Ising chain of four spins with a mode that stretches one bond and shortens another

With Pauli matrices X, Y, Z, and no cut-off on the quanta, whose energy is the unit,
H = h + a†a + gV(a + a†), g = 0.5,
h = 0.25(X₁ + X₂ + X₃ + X₄) − 0.5(Z₁Z₂ + Z₂Z₃ + Z₃Z₄),
V = −Z₂Z₃ + Z₃Z₄.
Enclose the lowest energy E.

Bounds are rounded outwards (lower ones down, upper ones up). Gaps come from the printed numbers.

h has the lowest level −1.7135. With |A|² = A†A, dropping |a + gV|² leaves h − 0.25V² ≥ −2.050, where
V² = 2 − 2Z₂Z₄.
The bound ignores the commutators
C = [h, V] = 0.5i(Y₂Z₃ + Z₂Y₃ − Y₃Z₄ − Z₃Y₄),
D = [V, C] = −X₂ − X₄ − 2X₃ + 2Z₂X₃Z₄,
C†C = 1 + 0.5(X₂X₃ − Y₂Y₄ − Z₂Z₄ + X₃X₄).

Eigenstates have ⟨[H, Va]⟩ = ⟨(C − V)a − gV²⟩ = 0. Adding cg times this and its adjoint turns the square into |a + g(1 − c)V − gcC|², and leaves h − g²[(1 + c²)V² − c(1 − c)D + c²C†C]. Its lowest level, a lower bound on E for any c, is at least −1.948 at c = 0.15, −1.935 at 0.2, −1.932 at 0.25, −1.939 at 0.3 and −1.984 at 0.4 (near the best of eleven values tried, 10 ms in all). For c = 0.25 the operator is
h − 0.265625V² + 0.046875D − 0.015625C†C = −0.546875 + 0.25X₁ + 0.203125(X₂ + X₄) + 0.15625X₃ − 0.5(Z₁Z₂ + Z₂Z₃ + Z₃Z₄) − 0.0078125(X₂X₃ − Y₂Y₄ + X₃X₄) + 0.5390625Z₂Z₄ + 0.09375Z₂X₃Z₄.

The adiabatic bound works with the coordinate q = (a + a†)/2 instead. The zero-point energy of an oscillator of frequency κ gives a†a ≥ (1 − κ²)q² − (1 − κ)/2, and what is left can be minimized at each q. The lowest level of h + qV is concave in q, so it lies above its chords, and its slope is at most 2 in size. At q = −1.2, −1, …, 1.2 it is at least −3.026, −2.641, −2.27, −1.941, −1.761, −1.716, −1.714, −1.739, −1.814, −2, −2.303, −2.66, −3.037. With κ = 0.25 the worst piece is −0.875 − 1.785q + 0.9375q² − 0.375, at q ≈ 0.952, so E ≥ −2.100. A finer and wider grid gives −2.098 at κ = 0.25, and a coherent state at q = 0.05 gives E ≤ −1.714.

Ritz gives −1.781 with 1 quantum, −1.821 with 2, −1.8482 with 4 and −1.8503595 with 8. From below, E ≥ x if every 16×16 pivot Fₙ = h + n − x − (n + 1)g²VFₙ₊₁⁻¹V is positive, where a completed square shows Fₙ ≥ n/2 for large n. With that and Ritz at 17 quanta, E is in [−1.8503606, −1.8503605] (60 ms). Relative to the shift from h's level (≈ 0.137) the gaps are 146% (square), 60% (commutator) and 181% (adiabatic).

uncertified means | h | V² | D | C†C
lowest level at c = 0 | −1.37 | 2.70 | 4.07 | 1.70
at c = 0.25 | −1.44 | 2.42 | 3.74 | 1.64
Ritz state, with ⟨a†a⟩ ≈ 0.29 | −1.39 | 2.04 | 2.07 | 1.51

As g varies, with the lower bounds on the left:
g | square | commutator (c) | adiabatic (κ) | E | coherent state
0.125 | −1.721 | −1.719 (0.25) | −1.730 (0.97) | [−1.717, −1.716] | −1.713
0.25 | −1.749 | −1.737 (0.25) | −1.790 (0.85) | [−1.728, −1.727] | −1.713
0.375 | −1.828 | −1.784 (0.25) | −1.890 (0.65) | [−1.755, −1.754] | −1.713
0.5 | −2.050 | −1.932 (0.25) | −2.098 (0.25) | [−1.851, −1.850] | −1.714
0.75 | −3.143 | −2.948 (0.1) | −3.318 (0.1) | [−2.856, −2.855] | −2.845
1 | −4.854 | −4.664 (0.05) | −5.064 (0.05) | [−4.581, −4.580] | −4.578